Delsarte–Yudin bounds for 46 particles on the sphere S⁷ with the soft-core repulsion 1/(1 + (r/1.2)³)

N = 46 classical particles lie on the unit sphere in ℝ⁸, and r is the chord between two. The energy E sums 1/(1 + (r/1.2)³) over all 1035 pairs, and E₀ is its minimum. Particles may coincide.

Bounds are rounded outwards (lower ones down, upper ones up). Gaps and the slack on the trial come from the printed bounds, and shares of the slack are rounded so that they add up.

Write 1/(1 + (r/1.2)³) as f(t), with t = x·y = 1 − r²/2. The zonal polynomials of S⁷ are P₁ = t, P₂ = (8t² − 1)/7, P₃ = (10t³ − 3t)/7, P₄ = (40t⁴ − 20t² + 1)/21, P₅ = (56t⁵ − 40t³ + 5t)/21, … By the addition theorem, each structure factor S_k = 1 + (1/23) Σ_pairs P_k(t) is a sum of squares. For h = Σ c_k P_k,
E = 1058 c₀ − 23 h(1) + Σ_pairs (f − h) + 23 Σ_(k≥1) c_k S_k,
so E₀ ≥ 1058 c₀ − 23 h(1) if h ≤ f and c₁, c₂, … ≥ 0. Numerically f = 0.410 + 0.387 P₁ + 0.218 P₂ + 0.0694 P₃ − 0.00635 P₄ − 0.0271 P₅ − 0.0230 P₆ + … The negative P₄ term rules out h = f.

Linear programs find h, and interval arithmetic proves h ≤ f. The dual optimum (uncertified) gives a particle w partners at each contact point t, and its first negative S_k shows the least degree worth trying next.
degree | t (w) with w ≥ 0.01 | f(t) | lower bound | next S_k ≤ −0.002 (k ≤ 14) | seconds
1 | −0.022 (45) | 0.372 | 384.5 | S₂ = −5.4 | 0.05
2 | −1 (4.5), 0.085 (40.5) | 0.178, 0.411 | 401.62 | S₃ = −4.9 | 0.08
3 | −1 (2.9), 0 (40.3), 1 (1.9) | 0.178, 0.379, 1 | 405.956 | – | 0.05

The best of 300 descents puts the particles on 18 sites, to within r = 0.02: 10 sites holding 3 and 8 sites holding 2. Pairs of sites lie at t = −1 (×5), −0.803 (×8), −0.347 (×4), 0 (×120), 0.150 (×8), 0.327 (×8). Its S_k start 0, 0.021, 0, 6.6, 0.62, 3.9. Its verified energy gives 405.956 ≤ E₀ ≤ 406.320. Random positions average 424.55, so the correlation energy (the amount that the upper bound saves) is 18.23. Relative to the correlation energy, the gap is 120% at degree 1, 26% at 2 and 2.0% at 3.

A short certificate is exactly
h = 0.40544 + 0.37054 P₁ + 0.18337 P₂ + 0.04064 P₃,
with h ≤ f proved on 28 subintervals. It has h(1) = 0.99999 against f(1) = 1, so E₀ ≥ 405.955. Its slack on the trial is 0.365. From unrounded values, S₂ supplies 24.5% of that. The table shares out the rest, assigning the trial's pairs to the nearest local minimum of f − h.
t | P₁, P₂, P₃ | f | h | pairs | share of slack
−1 | −1, 1, −1 | 0.177632 | 0.177630 | 77 | 6.6%
−7×10⁻⁵ | −7×10⁻⁵, −0.143, 3×10⁻⁵ | 0.379220 | 0.379220 | 920 | 68.8%
1 | 1, 1, 1 | 1.000000 | 0.999990 | 38 | 0.1%

The same h gives E₀ ≥ 0.20272N² − 0.499995N for every N.
N | lower | trial's sites × occupancy | upper
44 | 370.46 | 2×3 + 12×2 + 14×1 | 371.62
45 | 388.008 | 2×3 + 17×2 + 5×1 | 389.006
46 | 405.955 | 10×3 + 8×2 | 406.320
47 | 424.30 | 21×2 + 5×1 | 425.56
48 | 443.06 | 24×2 | 444.25

Must particles come close? If all pairs have r ≥ r₀, h ≤ f is only needed there, and degree 14 gives E ≥ 406.004 for r₀ = 0.05, E ≥ 406.137 for r₀ = 0.1 and E ≥ 406.577 for r₀ = 0.2. The last exceeds the upper bound, so every ground state has a pair with r < 0.2.